Weighted clusters for the transverse-field Ising ferromagnet on a bond-depleted diamond lattice, J = (−1, −1, −1), h = 1.5

Spins 1/2 with Pauli matrices X, Y, Z sit on an infinite diamond lattice with 1/6 of its bonds removed. Its 3D cell has six sites (A1, A2, B1 to B4), and B3(0,1,0) is B3 shifted by (0,1,0) cells. Each cell's ten bonds form three symmetry classes:
class 1, J₁ = −1: B1–B2, B3–B4 (making dimers)
class 2, J₂ = −1: A1–B1, A1–B3(0,1,0), A2–B2(−1,0,0), A2–B4(0,−1,−1) (making three-site paths)
class 3, J₃ = −1: A1–B1(−1,0,0), A1–B3, A2–B2, A2–B4(0,0,−1) (making three-site paths)
H = Σ J ZᵢZⱼ − h Σ Xᵢ counts each bond once, with h = 1.5. Bound the ground-state energy per site, e.

Bounds are rounded outwards (lower ones down, upper ones up). Unless stated otherwise, gaps and percentages come from the printed numbers.

Let z₁, z₂, z₃ be the means of ⟨ZZ⟩ over each class and x(A), x(B) those of ⟨X⟩ over each letter's sites. Then e = −(1/3)z₁ − (2/3)z₂ − (2/3)z₃ − 0.5 x(A) − x(B). A site's X term anticommutes with its half of its bonds, of norm 2 at an A site and 1.5 at a B site. Their squares add, so e ≥ −(1/3)√(1.5² + 2²) − (2/3)√(1.5² + 1.5²) ≥ −2.2476.

Any state bounds e from above. These repeat a unit along the given cell vectors, perhaps with commuting or disjoint gates on top, so that interval arithmetic can evaluate them on the infinite lattice.
optimized unit | repeated by | e ≤
six unentangled spins | (1,0,0) (0,1,0) (0,0,1) | −2.0086
six spins with 10 commuting gates exp(−iθSᶻSᶻ), one a bond, in local axes | (1,0,0) (0,1,0) (0,0,1) | −2.0157
one 12-site cluster | (1,1,0) (1,−1,0) (0,0,1) | −2.0135
one 12-site cluster joined by two 4-site and one 3-site gate | (1,1,0) (1,−1,0) (0,0,1) | −2.0161

For Anderson's cluster bound, spread one cell's total couplings, −2 for z₁, −4 for z₂, −4 for z₃, −3 for x(A) and −6 for x(B), over the matching terms in a cluster, to make an operator W. Averaged over its symmetry copies, ⟨W⟩ = 6e in the ground state, so e ≥ λ/6 for its lowest eigenvalue λ. The weights can be tuned, and other terms added with weights that cancel over equivalent places, since neither changes that average. These are four of 34 clusters tried with tuned weights, each the best trade-off of bound and simplicity in its size range, except III, picked as a weaker contrast:
I, a class-1 bond with its four neighbours: B1, B2, A1, A2(1,0,0), A2, A1(1,0,0)
II, a class-1 bond with its four neighbours and two further sites: B1, B2, A1, A2(1,0,0), A2, A1(1,0,0), B1(−1,0,0), B2(1,0,0)
III, a hexagon with two of its eight neighbours: A1, B1, B2, A2, B2(−1,0,0), B1(−1,0,0), B3, B4(0,0,−1)
IV, A1 with its four neighbours and six further sites: A1, B1, B3(0,1,0), B3, B1(−1,0,0), B2, B4(0,1,0), B4, B2(−1,0,0), A2, A2(0,1,1)

The table has certified lower bounds on e, with the number of free weights in brackets. The gap is from a row's best bound to the best trial state's energy, relative to that energy's magnitude, 2.0161.
cluster | sites | bonds by class | equal weights | tuned weights | added pair terms | added three-site terms | gap | seconds
I | 6 | 1+2+2 | −2.0384 | −2.0384 (1) | none free | none free | 1.1% | 0.1
II | 8 | 1+2+4 | −2.1468 | −2.0278 (3) | −2.0264 (8) | −2.0263 (22) | 0.51% | 0.4
III | 8 | 2+2+4 | −2.0683 | −2.0342 (3) | −2.0339 (5) | −2.0338 (7) | 0.88% | 0.2
IV | 11 | 4+4+4 | −2.0428 | −2.0219 (7) | −2.0218 (22) | not run | 0.28% | 0.8
On IV, tuned weights close 78% of the gap from −2.0428 and added pair terms 0.37%.

Number the sites of II from 1 to 8. Each row's terms share its weight evenly.
for | terms | equal weight | mean in a ground state of that W | tuned weight
z₁ | 1–2 | −2 | 0.866 | −2
z₂ | 1–3, 2–4 | −4 | 0.871 | −4
z₃ | 1–6, 2–5 | −2 | 0.716 | −3
z₃ | 3–7, 4–8 | −2 | 0.509 | −1
x(A) | 3, 4 | −1.5 | 0.384 | −1.9
x(A) | 5, 6 | −1.5 | 0.662 | −1.1
x(B) | 1, 2 | −3 | 0.361 | −5.6
x(B) | 7, 8 | −3 | 0.855 | −0.4
Equal weights let x(B) be 0.361 on site 1 but 0.855 on the equivalent site 7. Tuning gives these two terms the weights −2.8 and −0.20, and both means become 0.535 in a mixture of the tuned W's lowest states. With these rounded weights, interval Cholesky factorization proves W ≥ −12.1669, so e ≥ −2.0279. The table's −2.0278 comes from a separate certificate, with the weights tuned to seven decimals.

That optimum still tells apart operators that the lattice makes equivalent. Added terms equalize the sets (a) and (b) in turn, each the best of up to four tried, using two of the five further free weights.
set | added terms | mean just before its turn | weight
(a) | Z₂Z₃, Z₁Z₄ | 0.722 | −0.89
(a) | Z₅Z₇, Z₆Z₈ | 0.740 | 0.89
(b) | Y₂Y₃, Y₁Y₄ | −0.023 | −0.19
(b) | Y₅Y₇, Y₆Y₈ | 0.004 | 0.19
The eight earlier weights are now −2, −4, −2.77, −1.23, −2.39, −0.61, −5.94, −0.06. With this rounding, W ≥ −12.1592, so e ≥ −2.0266, a gain of 0.0013. With unrounded weights, the two steps bring 62% and 38% of the gain. The table's −2.0264 comes from a separate certificate, with all eight free weights tuned to seven decimals.

The best lower bound is the table's entry for IV with added pair terms, whose certificate isn't printed. So −2.0218 ≤ e ≤ −2.0161, which is 0.0075 to 0.0132 below the unentangled state's −2.0086. Quantum Monte Carlo on 1536 sites at temperature 1/10 gives an uncertified −2.0160 ± 0.0005, which is 0.0001 above the upper bound, but within its error of it.
uncertified mean | optimum of cluster IV | best trial state | difference × coefficient in e
z₁ | 0.7315 | 0.7571 | −0.0085
z₂ | 0.7725 | 0.7893 | −0.0112
z₃ | 0.7726 | 0.7892 | −0.0111
x(A) | 0.4384 | 0.4166 | 0.0109
x(B) | 0.5286 | 0.5031 | 0.0255
The last column adds up to 0.0056, which differs from cluster IV's gap of 0.0057 owing to rounding.

Retuning cluster IV, without added terms, at other values of h gives these bounds, beside some of its uncertified means:
h | e ≥ | x(A) | x(B)
0 | −1.6667 | 0.00 | 0.00
0.5 | −1.7050 | 0.13 | 0.17
1 | −1.8212 | 0.27 | 0.34
2 | −2.3303 | 0.67 | 0.77
2.5 | −2.7381 | 0.82 | 0.90
3.5 | −3.6587 | 0.92 | 0.96
Used as a trial state at another h, the original ground state has energy e + (−(1/3)x(A) − (2/3)x(B))(h − 1.5), which can't be below that row's bound. Since e ≤ −2.0161, h = 2 gives (1/3)x(A) + (2/3)x(B) ≤ (−2.3303 + 2.0161)/(−0.5) ≤ 0.629 and h = 1 gives (1/3)x(A) + (2/3)x(B) ≥ (−1.8212 + 2.0161)/0.5 ≥ 0.389.